Stark shift of methacryloyl bromide at 2 kV/cm

Treat methacryloyl bromide (SMILES C=C(C)C(=O)Br), with the dihedral O–C–C–C(also bonded to H and H) near 180°, as a rigid rotor with principal axes a, b and c, ignoring nuclear spin and any torsion or inversion (whose tunnelling can average away a component of a real dipole). Its calculated dipole (B3LYP/def2-SVPD) is 2.46 D along the a axis and 2.39 D along the b axis. With no angular momentum about the field, a state is a function of the field's direction n = (x, y, z) in the frame (a, b, c). In GHz, with its rounded rotational constants, a coupling of 0.5034 per D·kV/cm and L = −i n×∇ on the unit sphere,

H = 4.67 L_x² + 1.41 L_y² + 1.09 L_z² − 2.48x − 2.41y.

Bound its lowest eigenvalue E, and how well 2 kV/cm orients the dipole. All claims are about this model, not about experiment.

Bounds, including derived ones and any figure marked "at least", are rounded outwards (lower ones down, upper ones up), and the field term's minimum is rounded down. Gaps and percentages come from the printed bounds.

The field term alone gives E ≥ −3.45811. To use the kinetic energy, take Barta's bound E ≥ min Hψ/ψ with ψ = exp(k·n). The linear part of this local energy is (2.5k_x − 2.48)x + (5.76k_y − 2.41)y, when k_z = 0, and the rest is −4.67(n×k)_x² − 1.41(n×k)_y² − 1.09(n×k)_z². Cancelling the linear part, with k ≈ (0.992, 0.418, 0), proves E ≥ −2.21. The better choice k = (0.6, 0.32, 0) has

Hψ/ψ ≈ −0.98x − 0.5668y − 0.1116x² + 0.4186xy − 0.3924y² − 0.9858z².

Add 0.986(x² + y² + z² − 1), which is zero, and complete the squares:

0.8744(x + 0.2393y − 0.5604)² + 0.5435(y − 0.3056)² + 0.000192z² − 1.3114.

Done in exact fractions, this gives E ≥ −1.312.

From above, k = (0.8, 0.38, 0) has |⟨n⟩| = coth 2|k| − 1/(2|k|) = 0.495049, with |k| = 0.885664, and energy (0.495049/0.885664)(1.25·0.8² + 2.88·0.38² − 2.48·0.8 − 2.41·0.38). Hence E ≤ −0.9412.

For a convergent ladder, keep the spherical harmonics up to J, and within the rest replace the field term by its minimum, about −3.45811. That lowers H and leaves only shell J + 1 coupled; higher shells lie above 1.09(J + 2)(J + 3) − 3.45811. At J = 0 the coupled levels solve E = −2.48²/[3(−0.958 − E)] − 2.41²/[3(2.302 − E)], the rest of shell 1 lies at 2.622, and the bound is the least of all these.

J | lower | Ritz (upper) | gap/|E| | time
0 | −2.2 | 0 | 232% | 6 ms
1 | −0.980 | −0.894 | 9.1% | 4 ms
2 | −0.9504 | −0.9493 | 0.12% | 5 ms
3 | −0.9502057 | −0.9502009 | 0.00051% | 5 ms
4 | −0.95020509 | −0.95020507 | 2.1×10⁻⁶% | 8 ms

So the exponentials miss E by 38% from below and 0.95% from above, and the ladder passes them at J = 1 and J = 2. Second-order perturbation theory, −(2.48²/2.5 + 2.41²/5.76)/3 = −1.156, is too low by at least 0.20. Harmonic libration about the field, with quanta 2.746 and 4.550, gives half their sum less 3.45811, or 0.1899, too high by at least 1.1. Taken alone, the dipole along a gives [−0.68708, −0.68707] and the dipole along b gives [−0.32401, −0.32400]; their sum is too low by at least 0.060.

E is concave in the field, and its slope against the relative field is −√(2.48² + 2.41²)⟨cos⟩, for the angle between dipole and field. At 1.98 and 2.02 kV/cm it is at least −0.933989 and −0.966508, against at most −0.950205 midway. So (−0.933989 + 0.950205)/0.01 ≤ √(2.48² + 2.41²)⟨cos⟩ ≤ (−0.950205 + 0.966508)/0.01, and for methacryloyl bromide ⟨cos⟩ lies in [0.4689, 0.4715]. The last Ritz state has ⟨n⟩ = (0.447, 0.214, 0), uncertified, for a dipole along (0.717, 0.697, 0). The next eigenvalue of this H, 2.5 above E without a field, lies in [2.609723, 2.609724] by the last row's matrices, which is 3.55992 to 3.55993 above it.

Gaps and ratios use the printed bounds unless stated. Intermediate decimals and uncertified values are each rounded from full precision, but the libration estimate uses the printed ones. The comparisons with E use the table's best bounds, which are tighter than the worked exponentials'.